Lower bounds from smaller clusters, for charges (+4, −2, −1, −1) of masses (10, 3, 2, 1)

Four point charges move in continuous three-dimensional space, with H = Σ pᵢ²/2mᵢ + Σᵢ<ⱼ qᵢqⱼ/rᵢⱼ and ħ = 1. Particles 1 to 4 have charges +4, −2, −1, −1 and masses 10, 3, 2, 1. E is the bottom of the spectrum, at zero total momentum. Labels such as 12 name groups of particles. Bound E by splitting H.

Bounds are rounded outwards (lower ones down, upper ones up). Gaps, and percentages of them, come from the printed numbers.

If H is split into pieces, E is at least the sum of their ground energies. An attraction −g/r with kinetic energy νk²/2, where the momentum k is conjugate to the separation, has the ground energy −g²/(2ν). An isolated pair has ν = 1/mᵢ + 1/mⱼ:
attracting pairs | g | ν | energy alone
12 | 8 | 13/30 | −73.85
13 | 4 | 0.6 | −40/3
14 | 4 | 1.1 | −80/11

Drop the repulsions (23, 24, 34) and divide each particle's kinetic energy equally among its attractions. Rounded down, the pairs get ν₁₂ = 11/30; ν₁₃ = 8/15; ν₁₄ = 31/30, so E ≥ −½[64/(11/30) + 16/(8/15) + 16/(31/30)] ≥ −110.02. Better, particle 1 gives all to 12. Then ν₁₂ = 13/30; ν₁₃ = 0.5; ν₁₄ = 1, and E ≥ −½[64/(13/30) + 16/0.5 + 16/1] ≥ −97.85.

At zero total momentum p₁ can be eliminated, and any combination Σcₙpₙ with cⱼ − cᵢ = 1 (and c₁ = 0) is conjugate to the separation of i and j. A semidefinite program picks
k₁₂ = p₂ + 0.19p₃ + 0.21p₄, ν₁₂ = 0.43
k₁₃ = 0.03p₂ + p₃ + 0.09p₄, ν₁₃ = 0.58
k₁₄ = 0.01p₂ + 0.03p₃ + p₄, ν₁₄ = 1.071
To three decimals, Σνk² is 0.431p₂² + 0.596p₃² + 1.095p₄² + 0.199p₂·p₃ + 0.205p₂·p₄ + 0.203p₃·p₄, and twice the kinetic energy is 0.433p₂² + 0.6p₃² + 1.1p₄² + 0.2p₂·p₃ + 0.2p₂·p₄ + 0.2p₃·p₄. Unrounded, the latter minus the former is positive semidefinite. So E ≥ −½[64/0.43 + 16/0.58 + 16/1.071] ≥ −95.69.

A triple can also keep part of a repulsion. Each takes a positive part of the kinetic form, which fixes its three ν (rounded here, with their shares of the isolated values; the rest of each is spent in triples that lack that pair). Its energy is at least inf (hφ)/φ for its Hamiltonian h and any φ > 0 (Barta). Here log φ is a polynomial of 255 terms in compactified distances, and Bernstein expansions verify the infimum. With optimized shares:
123: potential −6.56/r₁₂ − 3.2/r₁₃ + 2/r₂₃, with ν₁₂ = 0.3552 (82%), ν₁₃ = 0.4059 (68%), ν₂₃ = 0.5824 (70%). Its pair 12 alone would have −60.58, and the triple is above −62.900.
124: potential −1.44/r₁₂ − 2.52/r₁₄ + 2/r₂₄, with ν₁₂ = 0.07811 (18%), ν₁₄ = 0.47182 (43%), ν₂₄ = 0.44574 (33%). Its pair 12 alone would have −13.27, and the triple is above −13.657.
134: potential −0.8/r₁₃ − 1.48/r₁₄ + 1/r₃₄, with ν₁₃ = 0.1929 (32%), ν₁₄ = 0.6219 (57%), ν₃₄ = 0.6397 (43%). Its pair 14 alone would have −1.761, and the triple is above −1.963.
So E ≥ −62.900 − 13.657 − 1.963 ≥ −78.52.

From above, 200 correlated Gaussians give E ≤ −78.24, in ball arithmetic. Relative to that energy:
pieces | E ≥ | gap | seconds
pairs, equal shares | −110.02 | 41% | –
pairs, tuned shares | −97.85 | 25% | –
pairs, mixed momenta | −95.69 | 22% | 0.02
triples | −78.52 | 0.36% | 35
Thus −78.52 ≤ E ≤ −78.24, from the row for triples. Triples close 98% of the gap that pairs leave.

The rest is uncertified. The triples' own trial energies add up to −78.30, so up to about 79% of their gap comes from bounding them, and the rest from the splitting. With the repulsions dropped, the best triples would give about −95.0. In the Gaussian state the repulsion is 7.06 (23), 2.46 (24) and 1.04 (34), or 61% of the pairs' gap of 17.45. Each triple's mean in that state exceeds its bound. The last column is the loss, relative to |E|, of the best splitting without that triple and its copies.
triple | mean | excess, over all copies | loss without it
123 | −62.746 | 0.154 | 13%
124 | −13.578 | 0.079 | 5.9%
134 | −1.925 | 0.038 | 1.7%

The relaxations' optimal ⟨1/r⟩, beside the Gaussian state's:
pairs | coupling | pairs' optimum | triples' optimum | Gaussians
12 | −8 | 18.6 | 18 | 18.4
13 | −4 | 6.90 | 3.8 | 3.78
14 | −4 | 3.73 | 1.3 | 1.24
23 | +2 | dropped | 3.5 | 3.53
24 | +2 | dropped | 1.3 | 1.23
34 | +1 | dropped | 1.0 | 1.04